Ground-state bootstrap of a loop of three Josephson junctions

Superconducting islands 1 and 2 and the ground, 0, are joined by the junctions 1–0 (area 0.5), 1–2 (flux phase π/2) and 2–0. A junction of the default area, 1, has capacitance C and Josephson energy 2, in units of e²/2C. H = 4nᵀc⁻¹n + V, where c is the capacitance matrix in units of C, nⱼ = −i ∂/∂φⱼ counts Cooper pairs, with no cut-off, and
  V = −cos φ₁ − 2 cos φ₂ + 2 sin(φ₁ − φ₂).
Bound the ground energy E₀ on both sides.

Bounds, including derived ones, are rounded outwards (lower ones down, upper ones up). Gaps and growth factors come from the printed numbers.

Here c = [1.5, −1; −1, 2], so the charging energy is 4n₁² + 4n₁n₂ + 3n₂². For an angle θ, write i[H, θ] = 2κm with [θ, m] = i, and V′ = i[m, V]. The stationarity of m sin tθ is the recursion 2κt⟨m cos tθ m⟩ = ⟨V′ sin tθ⟩ − ½κt³⟨cos tθ⟩. For instance, at t = 1:
  θ = φ₁: κ = 4, m = n₁ + 0.5n₂, V′ = sin φ₁ + sin φ₂ + cos(φ₁ − φ₂)
    ⟨m cos θ m⟩ = (1 − 4⟨cos φ₁⟩ + ⟨sin φ₂⟩ − ⟨cos 2φ₁⟩ − ⟨cos(φ₁ + φ₂)⟩ + ⟨cos(φ₁ − φ₂)⟩ + ⟨sin(2φ₁ − φ₂)⟩)/16
  θ = φ₁ − φ₂: κ = 3, m = (2n₁ − n₂)/3, V′ = (2 sin φ₁ − 2 sin φ₂ + 6 cos(φ₁ − φ₂))/3
    ⟨m cos θ m⟩ = (2⟨cos φ₁⟩ + 2⟨cos φ₂⟩ − 9⟨cos(φ₁ − φ₂)⟩ − 2⟨cos(2φ₁ − φ₂)⟩ − 2⟨cos(φ₁ − 2φ₂)⟩ + 6⟨sin(2φ₁ − 2φ₂)⟩)/36
  θ = φ₂: κ = 3, m = (2n₁ + 3n₂)/3, V′ = (2 sin φ₁ + 6 sin φ₂ − 2 cos(φ₁ − φ₂))/3
    ⟨m cos θ m⟩ = (6 − 2⟨sin φ₁⟩ − 9⟨cos φ₂⟩ − 2⟨cos(φ₁ + φ₂)⟩ + 2⟨cos(φ₁ − φ₂)⟩ − 6⟨cos 2φ₂⟩ + 2⟨sin(φ₁ − 2φ₂)⟩)/36

For a real periodic F, H is the local energy ε = (H exp F)/exp F plus a positive form in the operators ∂ⱼ − ∂ⱼF. Take
  F = 0.2 cos φ₁ + 0.4 cos φ₂ − 0.4 sin(φ₁ − φ₂)
  ∂₁F = −0.2 sin φ₁ − 0.4 cos(φ₁ − φ₂)
  ∂₂F = −0.4 sin φ₂ + 0.4 cos(φ₁ − φ₂)
  ε = −0.56 − 0.2 cos φ₁ + 0.16 sin φ₁ − 0.8 cos φ₂ − 0.16 sin φ₂ + 0.08 cos 2φ₁ + 0.16 cos(φ₁ + φ₂) − 0.16 cos(φ₁ − φ₂) + 0.8 sin(φ₁ − φ₂) + 0.24 cos 2φ₂ − 0.16 sin(2φ₁ − φ₂) − 0.16 sin(φ₁ − 2φ₂) − 0.24 cos(2φ₁ − 2φ₂)
A sum of squares proves ε ≥ −1.95, so E₀ ≥ −1.95. With more harmonics,
  F = 0.16 cos φ₁ + 0.5 cos φ₂ − 0.5 sin(φ₁ − φ₂) − 0.02 cos 2φ₂ + 0.01 sin(φ₁ − 2φ₂) + 0.02 cos(2φ₁ − 2φ₂)
  ε = −0.8064 − 0.36 cos φ₁ + 0.2532 sin φ₁ − 0.42 cos φ₂ − 0.16 sin φ₂ + 0.0528 cos 2φ₁ + 0.16 cos(φ₁ + φ₂) − 0.02 sin(φ₁ + φ₂) − 0.16 cos(φ₁ − φ₂) + 0.42 sin(φ₁ − φ₂) + 0.135 cos 2φ₂ − 0.02 cos(2φ₁ − φ₂) − 0.16 sin(2φ₁ − φ₂) − 0.0128 cos(φ₁ + 2φ₂) − 0.17 sin(φ₁ − 2φ₂) − 0.06 cos 3φ₂ − 0.135 cos(2φ₁ − 2φ₂) + 0.04 sin(φ₁ − 3φ₂) + 0.0024 cos 4φ₂ + 0.0128 cos(3φ₁ − 2φ₂) + 0.04 cos(2φ₁ − 3φ₂) − 0.0016 sin(φ₁ − 4φ₂) − 0.06 sin(3φ₁ − 3φ₂) − 0.002 cos(2φ₁ − 4φ₂) + 0.0016 sin(3φ₁ − 4φ₂) + 0.0024 cos(4φ₁ − 4φ₂)
Now ε ≥ −1.67, so E₀ ≥ −1.67.

At level L, an operator O combines products of up to L of V's exponentials, and of up to L − 1 with one nⱼ. Every state has ⟨O†O⟩ ≥ 0, and the ground state is stationary and has ⟨O†[H, O]⟩ ≥ 0 too. The least and greatest ⟨H⟩ that they allow bound E₀, by exactly checked semidefinite duals. The gap is from the lower bound to the best trial energy, relative to the energy gained from V, −E₀ ≈ 1.29.

L | operators | lower, from ⟨O†O⟩ alone | lower | upper | gap | seconds
1 | 9 | −1.73 | −1.53 | none | 0.19 | 0.05
2 | 33 | −1.325 | −1.2908 | −0.25 | 0.0012 | 0.9

Trial states give E₀ ≤ −0.85 (a product state) and E₀ ≤ −1.2893 (all |nⱼ| ≤ 15). The bootstrap's upper bound can't pass about −1.05, the ground energy with n shifted by (0.5, 0), whose commutators are the same. With constraints left out at level 2:

restriction | lower | distance from the best trial energy grows by
no exponential multiplies an nⱼ | −1.338 | ×32
only multiples of one term's angle | −1.2940 | ×3.1
⟨O†[H, O]⟩ ≥ 0 only at level 1, stationarity kept | −1.321 | ×21
no product of two exponentials | −1.346 | ×38
no new operator uses φ₁ − φ₂ | −1.346 | ×38

The constraints bound other means too. The last two columns are uncertified.

mean of | certified at level 2, with ⟨H⟩ ≤ the trial energy | an optimum of ⟨O†O⟩ ≥ 0 at level 1 | product state
cos φ₁ | [0.250, 0.263] | 0.31 | 0.27
sin(φ₁ − φ₂) | [−0.525, −0.501] | −0.57 | −0.17
cos φ₂ | [0.501, 0.525] | 0.57 | 0.56
n₁² | [0.174, 0.193] | 0.16 | 0.071
n₁n₂ | [−0.152, −0.136] | −0.12 | 0 within 10⁻⁴
cos(φ₁ − φ₂) | [0.140, 0.152] | 0.19 | 0.12
n₂² | [0.275, 0.298] | 0.24 | 0.20

With a flux phase of 0 on junction 1–2 instead, level 2 and a trial state put E₀ in [−1.5532, −1.5505], lower by at least 0.259. With a flux phase of π on junction 1–2 instead, level 2 and a trial state put E₀ in [−0.96324, −0.96256], higher by at least 0.326. Second-order perturbation theory gives −1.458, which is provably too low. The harmonic approximation min V + ½Σω, with min V ≈ −4.404 and ω ≈ 3.59, 3.86, gives −0.679, which is provably too high.